The spin of five strongly repelling electrons on a nine-dot piece of the triangular lattice

The dots, with one orbital each, lie on a triangular grid:

 1   2   3   4   5
   6   7   8   9

The 15 nearest-neighbour bonds are 1–2–3–4–5, 6–7–8–9, 1–6, 2–6, 2–7, 3–7, 3–8, 4–8, 4–9 and 5–9. The Hamiltonian is H = −t Σ hᵢⱼ + U Σ nᵢ↑nᵢ↓, where hᵢⱼ = Σσ (c†ᵢσ cⱼσ + h.c.) hops along a bond. Here t = −1, so energies are in units of |t|.

This finite Hubbard model holds five electrons, and E(S) is its lowest energy with total spin S. Which spin does the ground state have at large U, and from which U on can that be proved?

Each U that suffices for the proof is rounded up, as are bounds marked ≤, and any U up to which a trial state wins is rounded down. Ratios and percentages come from the printed numbers.

The one-electron levels are −2, −1.89354, −1.33947, −1, −0.41421, −0.24346, 0.90751, 2.41421 and 3.56896. The fully polarized state fills the lowest five, for an energy of −6.6472 at any U. Let T be the hopping, P project on states with no doubly occupied dot, and Q = 1 − P. At U = ∞ only PTP is left.

S | multiplets in P | in Q | lowest of T | lowest of PTP
1/2 | 630 | 1260 | −9.1266 | −6.60291
3/2 | 504 | 504 | −8.2330 | −6.62744
5/2 | 126 | 0 | −6.6472 | −6.64722

The sextet wins at U = ∞, and since that state feels no repulsion, its energy E* ≈ −6.64722 is an upper bound at every U. For another spin, let γ be the height of PTP above E*, and κ the depth of T below E*, so that Q(H − E*)Q ≥ U − κ. With B = QTP, the Schur complement shows that this spin lies above E* once U > κ + ‖B(PTP − E*)⁻¹B†‖, and more crudely once U > κ + ‖B‖²/γ. For S = 3/2 the crude value is about 1.5858 + 16.83/0.01978. Keeping all of QHQ gives the exact U at which the spin passes E*. Each value is rounded up and verified (4.7 s in all), and covers every larger U.

S | κ | γ | ‖B‖² | U that suffices: crude | with the resolvent | with all of QHQ
1/2 | 2.4794 | 0.04431 | 27.03 | 613 | 79.6 | 74.5
3/2 | 1.5858 | 0.01978 | 16.83 | 853 | 83.1 | 78.7

So the ground state is a sextet for every U ≥ 78.7. The crude test asks for 11 times that, and the resolvent for 1.06 times. Trial states show where full polarization fails. Moving the top electron to the lowest orbital with its spin reversed gains 1.5858, and costs U times the double occupancy Σ⟨nᵢ↑⟩⟨nᵢ↓⟩ = 2×0.2974×0.0714 + 2×0.5815×0.0714 + 2×0.5284×0.0714 + 2×0.3914×0.2857 ≈ 0.425. A Gutzwiller factor g on the doubly occupied amplitudes trades one for the other.

g | ⟨T⟩ − E* ≤ | double occupancy ≤ | beats E* for U <
1 | −1.5857 | 0.42470 | 3.73
0.7 | −1.4358 | 0.26564 | 5.40
0.5 | −1.1068 | 0.15581 | 7.10
0.3 | −0.5431 | 0.06231 | 8.71
0.2 | −0.1751 | 0.02869 | 6.10
0.1 | 0.2388 | 0.00733 | never

The best state with one reversed spin beats E* up to U = 78.5. The threshold for full polarization therefore lies between 78.5 and 78.7. The table's best Gutzwiller state gets to 11% of the latter. Uncertified values of E(S) − E*, for the spins that depend on U, are:

U | S = 1/2 | S = 3/2
2 | −1.441 | −0.956
5 | −0.763 | −0.531
10 | −0.383 | −0.276
20 | −0.165 | −0.120
50 | −0.030 | −0.017
100 | 0.014 | 0.004
200 | 0.029 | 0.012

Other electron numbers N < 9 go the same way, where no spin has over 2600 multiplets.

N | E* | other S | κ | γ | ‖B‖² | U with the resolvent | with all of QHQ
2 | −3.8935 (S = 1) | 0 | 0.1065 | 0.3016 | 14.76 | 4.67 | 0.67
3 | −5.2330 (S = 3/2) | 1/2 | 0.6605 | 0.0553 | 16.13 | 28.2 | 24
4 | −6.2330 (S = 2) | 0 | 1.5541 | 0.0455 | 25.58 | 57.9 | 53.2
4 | the same | 1 | 1.0000 | 0.0339 | 16.65 | 46.5 | 42.3